The number of promoted electrons in triplet chlorocarbene from density matrices under an energy cap

Chlorocarbene, HCCl, lies in the yz plane, with z pointing from C to Cl and H on the +y side. It has C–H = 1.10 Å, C–Cl = 1.67 Å and ∠HCCl = 127°. Ĥ is the Coulomb Hamiltonian of 10 electrons (14 more are frozen) in 8 orbitals: 7a′² 8a′² 2a″² 9a′² 10a′¹ 3a″¹ of Hartree–Fock (ROHF) in cc-pVDZ, and the 2 virtual combinations closest to the STO-3G space. Its rounded integrals define a finite-basis problem, not the continuum one. Energies are in mEh, with totals counted from E(ROHF) = −497.845 Eh. The spin-averaged Fock levels are 7a′ −818 (46% on C), 8a′ −608 (51% on Cl), 2a″ −506 (94% on Cl), 9a′ −498 (93% on Cl), 10a′ −178 (89% on C), 3a″ −113 (94% on C), 11a′ 394 (55% on C) and 12a′ 630 (49% on C). Percentages are uncertified weights of orbitals on atoms and, below, of vectors in excitations i → a of the ROHF determinant (only the largest are listed).

ψ is the lowest of 768 ³A″ states (in Cs), and A is the number of promoted electrons, the total occupation of the orbitals that ROHF leaves empty. Operators are projected on these states. Enclose ⟨A⟩ in ψ by semidefinite programs over the 616 elements of the spin-averaged one- and two-electron density matrices, given the electron number N, the spin S and an upper bound U on the energy. Only the mean of S² is imposed, which is weaker than working in the state of largest S_z. Bounds are rounded outwards. Widths are taken from the printed bounds; other table entries, intermediate steps and diagnostics use unrounded values.

The one-electron matrix of A has the rounded eigenvalues 0 (×6), 1 (×2). Filling the unrounded ones from either end with 6 up spins and 4 down spins gives A₋ = 0 ≤ A ≤ A₊ = 4. Every state has ⟨O†O⟩ ≥ 0 for O ~ aa (D), a†a† (Q) and a†a (G), and ⟨O†O + OO†⟩ ≥ 0 for aaa (T1). For O ~ a†a that keep its spin and spatial symmetry, the eigenstate ψ also obeys 16 Brillouin equations ⟨[Ĥ, O]⟩ = 0 (B) and, being the lowest, stability, ⟨[O†, [Ĥ, O]]⟩ ≥ 0 (St). So ⟨A⟩ lies between the extremes of A over all density matrices that pass these tests and have ⟨Ĥ⟩ ≤ U; no gap is needed. With U = −38.36, from full CI, verified dual solutions give these intervals, whose widths are in units of 0.0435, the distance from ROHF's 0 to the uncertified true 0.0435:
conditions | largest block | seconds | energy ≥ | ⟨A⟩ | width
D and occupations ≤ 2 | 24 | 0.32 | −4735 | [A₋, A₊] | 92
DQ | 24 | 0.56 | −202 | [0.00, 1.29] | 30
DQG | 40 | 1.6 | −53 | [0.01, 0.16] | 3.4
DQG + B | 40 | 1.6 | −53 | [0.01, 0.16] | 3.4
DQG + T1 | 94 | 7.1 | −43.2 | [0.021, 0.096] | 1.7
DQG + T1 + B | 94 | 7.2 | −43.2 | [0.021, 0.096] | 1.7

B removes under 3% of the DQG width. It cannot raise the energy bound, since the relaxed set is closed under orbital rotations. T1 takes the distance from that bound to U from 14.64 to 4.84, for which a square-root law predicts a width of 0.15×√(4.84/14.64) ≈ 0.086; it is 0.075. Keeping occupations between 0 and 2, DQG + B gives [0.01, 0.19] without D, [0.00, 0.28] without Q and [0.00, 1.29] without G.

On states of this N and S, with the squares O†O sorted by O's spin, the DQG certificates read, with rounded multipliers, A − 0.01 ⪰ 0.00104(U − Ĥ) + squares, whose mean in ψ includes 42% from singlet G, 31% from triplet G and 13% from singlet Q; and 0.16 − A ⪰ 0.00433(U − Ĥ) + squares, whose mean in ψ includes 49% from singlet G, 22% from triplet G and 16% from singlet Q. DQG's extreme one-electron density matrices (uncertified) differ most in:
element | of A | at the minimum | in ψ | at the maximum
11a′ | 1 | 0.006 | 0.024 | 0.102
8a′ | 0 | 1.993 | 1.977 | 1.944
12a′ | 1 | 0.006 | 0.020 | 0.051
7a′ | 0 | 1.994 | 1.983 | 1.955
The minimum has |⟨[Ĥ, O]⟩| = 6.1 for the rotation of 7a′ into 11a′, and a violated doublet T1 condition, led by a(7a′) a(7a′) a(12a′). The maximum has |⟨[Ĥ, O]⟩| = 12 for the rotation of 7a′ into 11a′, and a violated doublet T1 condition, led by a(10a′) a(10a′) a(12a′).

Looser caps give these intervals, beside the extremes over genuine states under the same cap:
cap U | all ³A″ states (uncertified) | DQG | DQG + B | DQG + B + St
none | – | [A₋, A₊] | [A₋, A₊] | [A₋, 3.37]
0 (ROHF) | [0.00, 0.19] | [A₋, 0.30] | [A₋, 0.30] | [A₋, 0.30]
−37.2 (CISD) | [0.029, 0.061] | [0.01, 0.16] | [0.01, 0.16] | [0.01, 0.16]
−38.36 (full CI) | [0.0427, 0.0444] | [0.01, 0.16] | [0.01, 0.16] | [0.01, 0.16]

With no cap, B and St leave 84% of DQG's interval, and B alone 100%.